Quantum bond vibrations in a C₂₀H₁₆ skeleton with one five-membered ring, one six-membered ring and one seven-membered ring

In a Su–Schrieffer–Heeger model without Coulomb terms, 20 π electrons in all, each of spin ½, move on 20 carbon atoms, bonded along 1–2–3–4–5–6–7–8–9–10–11–7, 5–14–13–12–8, 13–15–16–17–18–19–20–15. The one-electron matrix h has −t on each of the 22 bonds, and each t is the coordinate of its own untruncated oscillator, with the potential (t − 1)²/κ and the quantum ω. In units of an unstrained bond's hopping, κ = 1 and ω = 0.05. Enclose the ground energy E, counted from the free oscillators' zero-point energy.

Bounds are rounded outwards (lower ones down, upper ones up), and both terms of a bond's energy are rounded so as to lower it. The tables' gaps come from the printed numbers.

At t = 1, det(x + h) = (x − 1)²(x + 1)(x¹⁷ + x¹⁶ − 20x¹⁵ − 20x¹⁴ + 161x¹³ + 159x¹² − 670x¹¹ − 644x¹⁰ + 1539x⁹ + 1413x⁸ − 1927x⁷ − 1647x⁶ + 1214x⁵ + 934x⁴ − 325x³ − 223x² + 24x + 16). The occupied Hückel levels are −2.405, −2.130, −1.910, −1.611, −1.418, −1.000, −1.000, −0.899, −0.636, −0.345, which before rounding give −26.710. A Lewis structure that doubles 1–2, 3–4, 5–6, 7–11, 8–12, 9–10, 13–14, 15–20, 16–17, 18–19, at t = 2, gives E ≤ −10·3 = −30.

At any geometry the electrons' energy is at least −tr|X|, with X = h − μ, and tr|X| ≤ tr(A + XA⁻¹X)/2 for every matrix A > 0. That is quadratic in the t's, so H lies above a set of softened harmonic oscillators. For μ = 0 and a diagonal A, each atom adds −A/2. A bond gains −ct², with c the mean of 1/A on its two atoms, and its ground energy is −c/(1 − κc) + (ω/2)(√(1 − κc) − 1).
A = 2.5, as in McClelland's bound, gives E ≥ −20·1.25 − 22(0.6667 + 0.0057) = −39.7928. Better, take A = 1.9 on the one atom with one bond, 2.4 on the 14 atoms with two bonds and 2.8 on the five atoms with three bonds:
one bond of type 1–2: c = 215/456, 1 − κc = 241/456, energy −0.8922 − 0.0069
eight bonds of type 2–2: c = 5/12, 1 − κc = 7/12, energy −0.7143 − 0.006
eleven bonds of type 2–3: c = 65/168, 1 − κc = 103/168, energy −0.6311 − 0.0055
two bonds of type 3–3: c = 5/14, 1 − κc = 9/14, energy −0.5556 − 0.005
So E ≥ −(1·1.9 + 14·2.4 + 5·2.8)/2 − 1·0.8991 − 8·0.7203 − 11·0.6366 − 2·0.5606 = −39.5353.

From above, relaxing the bonds to t = 1 + κp, with p the bond order, moves the levels to −3.76, −3.41, −3.04, −2.62, −2.33, −1.68, −1.64, −1.50, −1.20, −0.67, at an elastic cost of 8.542. From the unrounded levels, that determinant gives E ≤ −35.172, and mixing in states with one phonon and one electron–hole pair gives E ≤ −35.218 (50 ms). The unrounded levels' HOMO–LUMO gap goes from 0.718 to 1.361. The tables give upper minus lower bound relative to the upper bound's gain over Hückel, here 8.508. The choice A = |X|, with μ at the Fermi level, makes the inequality exact at one geometry. At the relaxed one its diagonal is 1.80, 2.28, 2.12, 2.13, 2.44, 1.99, 2.42, 2.42, 2.04, 2.17, 2.04, 1.99, 2.42, 1.99, 2.47, 2.16, 2.23, 2.19, 2.23, 2.16. The first two rows are worked above, and each later bound is a separate certificate with a full matrix A.
A | E ≥ | gap
a number | −39.7928 | 54%
by number of bonds | −39.5353 | 51%
|X| with every t ≈ 1.61 | −39.923 | 55%
|X| at the relaxed geometry | −35.381 | 1.9%
optimized (0.2 s) | −35.377 | 1.9%

At the relaxed geometry the comparison potential touches the true one and is convex, so for classical nuclei that geometry is the global minimum (to 10⁻⁶ in energy). The optimized A leaves frequencies of 0.37 to 0.80 times ω. Against the determinant it loses 0.205, 1.4% of that in the potential's minimum and 98.6% in zero-point energy, while the phonon admixture gains 0.046. Uncertified:
bonds | Hückel p | relaxed t | mean t in the lower bound
1–2 | 0.87 | 1.93 | 1.93
2–3 | 0.48 | 1.35 | 1.36
3–4 | 0.79 | 1.88 | 1.87
4–5 | 0.45 | 1.36 | 1.37
5–6, 5–14 | 0.58 | 1.61 | 1.60
6–7, 13–14 | 0.61 | 1.62 | 1.62
7–8 | 0.39 | 1.34 | 1.35
7–11 | 0.58 | 1.60 | 1.59
8–9 | 0.59 | 1.60 | 1.59
8–12, 12–13 | 0.60 | 1.62 | 1.61
9–10 | 0.65 | 1.66 | 1.65
10–11 | 0.66 | 1.66 | 1.65
13–15 | 0.38 | 1.32 | 1.32
15–16, 15–20 | 0.62 | 1.63 | 1.62
16–17, 19–20 | 0.68 | 1.68 | 1.68
17–18, 18–19 | 0.66 | 1.66 | 1.66

one change | range of relaxed t | E ≥, relaxed A | E ≥, optimized A | E ≤ | gap
ω = 0.03 | as above | −35.298 | −35.296 | −35.200 | 1.1%
ω = 0.3 | as above | −36.419 | −36.336 | −35.412 | 11%
ω = 0.5 | as above | −37.250 | −37.052 | −35.541 | 17%
ω = 1 | as above | −39.328 | −38.717 | −35.798 | 32%
κ = 0.1 | 1.04 to 1.09 | −27.576 | −27.576 | −27.555 | 2.5%
κ = 0.2 | 1.07 to 1.18 | −28.441 | −28.441 | −28.401 | 2.4%
κ = 0.3 | 1.11 to 1.27 | −29.306 | −29.306 | −29.249 | 2.2%
κ = 1.2 | 1.37 to 2.13 | −37.127 | −37.120 | −36.934 | 1.8%
κ = 1.5 | 1.44 to 2.43 | unstable | −39.752 | −39.515 | 1.9%